Four electrons on a sphere

Four electrons move on a continuous sphere of radius R = 3 bohr. In units of R and ħ²/mR², and with angular momenta l, H = Σ½lᵢ² + ΣV over six pairs, with V = 3/r along the chord r. E is the lowest level of symmetry ³D°.

Bounds are rounded outwards (lower ones down, upper ones up); a tiny safety margin can shift even round values. Gaps come from the printed numbers.

Shells l = 0, 1, 2, 3, … have energies 0, 1, 3, 6, … This symmetry first occurs in the configuration sp³, and has 1, 1, 3, 5, 3, 1, 6, … multiplets at kinetic energies 3, 4, 6, 7, 8, 9, 10, … So r ≤ 2 gives E ≥ 3 + 6 × 1.5 = 12.

In Legendre polynomials 1/r = ΣPₖ and r = 4/3 − (4/5)P₁ − (4/21)P₂ − … By exchange symmetry and angular momentum J, that state and the first of some other symmetries have these numbers of pairs.
pair | J | ⟨1/r⟩ = ⟨P₀⟩ + ⟨P₁⟩ + … | ⟨r⟩ | ³D° | ¹D° | ³P° | ¹P°
sp, antisymmetric | 1 | 1 − 1/3 = 2/3 | 8/5 | 5/2 | 3/2 | 5/2 | 3/2
sp, symmetric | 1 | 1 + 1/3 = 4/3 | 16/15 | 1/2 | 3/2 | 1/2 | 3/2
p², antisymmetric | 1 | 1 + 0 − 1/5 = 4/5 | 48/35 | 3/2 | 3/2 | 3/2 | 3/2
p², symmetric | 0 | 1 + 0 + 2/5 = 7/5 | 44/35 | 0 | 0 | 2/3 | 2/3
p², symmetric | 2 | 1 + 0 + 1/25 = 26/25 | 232/175 | 3/2 | 3/2 | 5/6 | 5/6
For ³D°, first order is 3 + 3 × (1.6667 + 0.6667 + 1.2000 + 1.5600), so E ≤ 18.281. Bazley's V ≥ Π(ΠV⁻¹Π)⁻¹Π, with Π projecting on this configuration, puts 1/⟨r⟩ for ⟨1/r⟩, giving 3 + 3 × (1.5625 + 0.4688 + 1.0938 + 1.1315) ≈ 15.770, but the untouched levels start at 4, so only that much is proved.

Projecting V + c on all products under a kinetic cut leaves the others above cut − 6c. For example 1/(V + 1.4) ≈ 0.265 − 0.111P₁ − 0.0469P₂ − 0.0254P₃ − … Against Rayleigh–Ritz there, relative to the Coulomb shift 13.5:
cut | multiplets | c | lower | upper | gap | time
6 | 2 | 0 | 6.000 | 17.579 | 86% | 20 ms
7 | 5 | 0 | 7.000 | 17.155 | 75% | 30 ms
11 | 20 | 0 | 11.000 | 16.663 | 42% | 0.097 s
15 | 49 | 0 | 15.000 | 16.546 | 11% | 0.27 s
19 | 105 | 0.4 | 16.450 | 16.527 | 0.57% | 0.66 s
25 | 217 | 1.4 | 16.467 | 16.517 | 0.37% | 2.5 s
At the last cut c = 0 would give 16.460. Altogether 16.467 ≤ E ≤ 16.517. In the trial state's main configurations, the projected (and trial) state has weight 0.737 (0.716) in sp³, 0.144 (0.150) in s²pd, 0.053 (0.059) in p³d, 0.038 (0.041) in spd² and 0.012 (0.014) in sp²f, and its pairs average P₁ ≈ −0.213 (−0.215), P₂ ≈ −0.086 (−0.090) and P₃ ≈ 0.009 (0.008).

The same method encloses those other symmetries' lowest levels.
symmetry | first in | first order | lowest level | against E
¹D° | sp³ | 3 + 3 × (1.0000 + 2.0000 + 1.2000 + 1.5600) ≈ 20.280 | [16.942, 16.995] | 0.425 to 0.528 above
³P° | sp³ | 3 + 3 × (1.6667 + 0.6667 + 1.2000 + 0.9333 + 0.8667) ≈ 19.000 | [16.93, 17.07] | 0.413 to 0.603 above
¹P° | sp³ | 3 + 3 × (1.0000 + 2.0000 + 1.2000 + 0.9333 + 0.8667) ≈ 21.000 | [18.06, 18.24] | 1.543 to 1.773 above